Three protons and four neutrons in the 0h11/2 shell with pairing and a hexadecapole force: bounds on the lowest I = 49/2, T = 1/2 level

Three protons and four neutrons occupy one j = 11/2 orbit, a finite basis of 24 states. In MeV,
H = −5 n₀ − 0.72 n₁ − 0.27 n₂ + 0.18 n₃ + 0.43 n₄ + 0.39 n₅ + 0.09 n₆ − 0.28 n₇ − 0.4 n₈ − 0.06 n₉ + 0.48 n₁₀ − 0.18 n₁₁,
where n_J counts the pairs of angular momentum J = 0, …, 11 (isospin 1 for even J, 0 for odd). The pair energies are those of a hexadecapole–hexadecapole attraction, rounded, with a further 4 MeV of attraction for J = 0. Bound E, the lowest of the nine levels with total spin I = 49/2 and isospin T = 1/2.

Bounds are rounded outwards (lower ones down, upper ones up), and the certificate's collected terms down. Gaps and percentages come from the printed numbers.

⟨H⟩ depends only on the mean n_J ≥ 0, so minimizing it under any conditions that every state obeys bounds E from below. There are 7·6/2 = 21 pairs, so E ≥ 21·(−5) = −105. Written as a sum over pairs, T² fixes Y = n₀ + n₂ + n₄ + n₆ + n₈ + n₁₀ at T(T + 1)/2 + 3·7·5/8 = 27/2. Likewise I² fixes X = 2 n₁ + 6 n₂ + 12 n₃ + 20 n₄ + 30 n₅ + 42 n₆ + 56 n₇ + 72 n₈ + 90 n₉ + 110 n₁₀ + 132 n₁₁ at I(I + 1) + 7·5·j(j + 1) = 2499/4 + 5005/4 = 1876. These sum rules give −24.72, at n₀ ≈ 5.45, n₁₀ = 443/55 and n₁₁ = 15/2.

The square of the rank-k multipole operator (k = 2, …, 11) can't be negative. Recoupled into pairs, it is G_k = 7 + 2 Σ R_k(J) n_J ≥ 0, with R_k(J) = −12(−1)^J{11/2 11/2 J; 11/2 11/2 k} (a 6j symbol). The isovector one (k ≥ 1) is G′_k = 21 + 2 (Σ_(J even) − 3 Σ_(J odd)) R_k(J) n_J ≥ 0. The SO(5) quasi-spin Casimir gives n₀ = [(7 − v)(23 − v)/4 + t(t + 1) − 3/4]/12 at seniority v and reduced isospin t. State counting allows (v, t) = (7, 1/2), so n₀ = 0.

Of these 22 inequalities the minimum violates eight. Each step imposes the violated one that raises the bound most. Only the closest runners-up are named, and bounds come from the unrounded minima.
1. Imposing n₀ ≤ 0 gives E ≥ −7.11, at n₁ = 43/65, n₈ = 27/2 and n₁₁ ≈ 6.84. In its place, G′₁ (which was −19) would give −16.84, G₇ (which was −4.8) would give −17.14 and G₉ (which was −3.9) would give −18.25.
2. G′₂ = 21 + (10010 n₀ − 27510 n₁ + 7562 n₂ − 15990 n₃ + 2690 n₄ + 210 n₅ − 2590 n₆ + 13314 n₇ − 5110 n₈ + 12090 n₉ − 550 n₁₀ − 18150 n₁₁)/5005 is −21.2 there. Imposing G′₂ ≥ 0 gives E ≥ −5.33, at n₈ ≈ 12.31, n₉ ≈ 3.13, n₁₀ ≈ 1.19 and n₁₁ ≈ 4.37. In its place, G′₁ (which was −9.7) would give −5.47 and G₇ (which was −3.8) would give −5.79.
3. G₇ = 7 − (461890 n₀ + 100130 n₁ − 204782 n₂ − 132430 n₃ + 127585 n₄ + 135185 n₅ − 114855 n₆ − 107031 n₇ + 182055 n₈ − 102985 n₉ + 27775 n₁₀ − 3025 n₁₁)/230945 is −1.39 there. Imposing G₇ ≥ 0 gives E ≥ −4.67, at n₂ ≈ 0.648, n₈ ≈ 10.95, n₉ ≈ 2.75, n₁₀ ≈ 1.90 and n₁₁ ≈ 4.75. In its place, G₂ (which was −2.9) would give −4.69.
4. G′₁ = 21 − (286 n₀ − 834 n₁ + 262 n₂ − 714 n₃ + 206 n₄ − 498 n₅ + 118 n₆ − 186 n₇ − 2 n₈ + 222 n₉ − 154 n₁₀ + 726 n₁₁)/143 is −6.37 there. Imposing G′₁ ≥ 0 gives E ≥ −4.33, at n₂ ≈ 0.2918, n₇ ≈ 1.743, n₈ ≈ 10.427, n₉ ≈ 0.9519, n₁₀ ≈ 2.782 and n₁₁ ≈ 4.805.
5. G₂ = 7 + (10010 n₀ + 9170 n₁ + 7562 n₂ + 5330 n₃ + 2690 n₄ − 70 n₅ − 2590 n₆ − 4438 n₇ − 5110 n₈ − 4030 n₉ − 550 n₁₀ + 6050 n₁₁)/5005 is −0.014 there. Imposing G₂ ≥ 0 gives E ≥ −4.33, at n₂ ≈ 0.294, n₇ ≈ 1.75, n₈ ≈ 10.42, n₉ ≈ 0.948, n₁₀ ≈ 2.79 and n₁₁ ≈ 4.81.
Now all 22 hold, and G₇ is no longer tight. For a certificate, subtract the conditions with rounded multipliers, collect terms, and give all 21 pairs the lowest coefficient:
H ≥ H − 4.846 (−n₀) − 0.152 G′₂ − 0.05838 G′₁ − 0.2511 G₂ − 0.3585 (Y − 27/2) − 0.01186 (X − 1876)
≥ 20.9134 − 1.2020 n₀ − 0.7088 n₁ − 1.2018 n₂ − 0.0357 n₃ − 0.2983 n₄ − 0.1720 n₅ − 0.5099 n₆ − 1.2018 n₇ − 1.2017 n₈ − 1.2018 n₉ − 1.2017 n₁₀ − 1.2015 n₁₁
≥ 20.9134 − 21·1.2020 ≥ −4.33.
Leaving out one group at a time, the linear program falls to −10.82 without seniority, to −5.76 without the G′_k and by just 0.003 (before rounding) without the even-rank G_k, and can spare the odd-rank G_k.

Trial states in this sector bound E from above. One of greatest G₂, with n_J ≈ 0, 0.33, 0.69, 0.18, 0.95, 0.37, 1.29, 0.75, 3.22, 1.70, 7.35, 4.16, gives E ≤ 1.46. The best I = 49/2, T = 1/2 vector in 32 determinants (10 ms), with n_J ≈ 0, 0.22, 0.30, 0.25, 0.61, 0.13, 1.16, 1.05, 5.01, 2.18, 6.42, 3.67, gives E ≤ 0.22. The best vector's excess of 4.55 MeV over −4.33 comes from the certificate's terms (multiplier times value in the unrounded state), led by 0.152·8.07 for G′₂ (27%), 0.2511·3.80 for G₂ (21%), 0.6921·1.16 for n₆ (18%), 0.9037·0.608 for n₄ (12%) and 0.05838·7.96 for G′₁ (10%).

For O of the form a†a†a† (T1) or a†a†a (T2), the three-body terms of O†O + OO† ≥ 0 cancel, which leaves 61 matrix conditions on the n_J, of size ≤ 12. Step 5 violates 14, above all T2 at rank 7/2 and isospin 1/2. That one implies −49 n₀ + 11 n₁ + 87 n₂ + 26 n₃ − 6 n₄ + 6 n₅ + 49 n₆ + 21 n₇ − 33 n₈ + 37 n₉ + 3 n₁₀ + 15 n₁₁ ≥ 0, where step 5 has −166, and this cut alone gives −2.94. With all 61, a minimum (uncertified) has n_J ≈ 0, 0.12, 0.45, 0.00, 0.00, 0.00, 1.06, 1.21, 7.57, 2.02, 4.41, 4.15.
conditions | E ≥ | gap | time
sum rules | −24.72 | 455% | <1 ms
linear program | −4.33 | 83% | 3 ms
+ T1 | −4.33 | 83% | 30 ms
+ T2 | −2.23 | 45% | 80 ms
Gaps to the upper bound are shares of the 5.48 MeV spread of the pair energies. So −2.23 ≤ E ≤ 0.22 MeV, with the lower bound from the T2 row, whose own certificate isn't printed.

Nearby spins have these numbers of levels, two lower bounds and upper bound.
I | levels | linear program | + T1, T2 | E ≤
41/2 | 36 | −9.35 | −7.72 | −4.41
43/2 | 27 | −8.88 | −7.20 | −3.69
45/2 | 19 | −7.66 | −5.89 | −2.67
47/2 | 14 | −7.14 | −5.32 | −2.59
49/2 | 9 | −4.33 | −2.23 | 0.22
51/2 | 6 | −3.72 | −1.68 | 0.35
53/2 | 4 | −2.87 | −1.07 | 0.22
55/2 | 2 | −1.89 | −0.37 | 1.74
A further trial vector, of unrestricted spin, puts the lowest T = 1/2 level at or below −14.21. Run on all 30 possible spins, listed or not, the linear program leaves I ≤ 27/2 for it, the least bound among the rest being −13.66 at I = 29/2. Adding T1 and T2 leaves 3/2 ≤ I ≤ 21/2, the least bound among the rest being −14.17 at I = 1/2.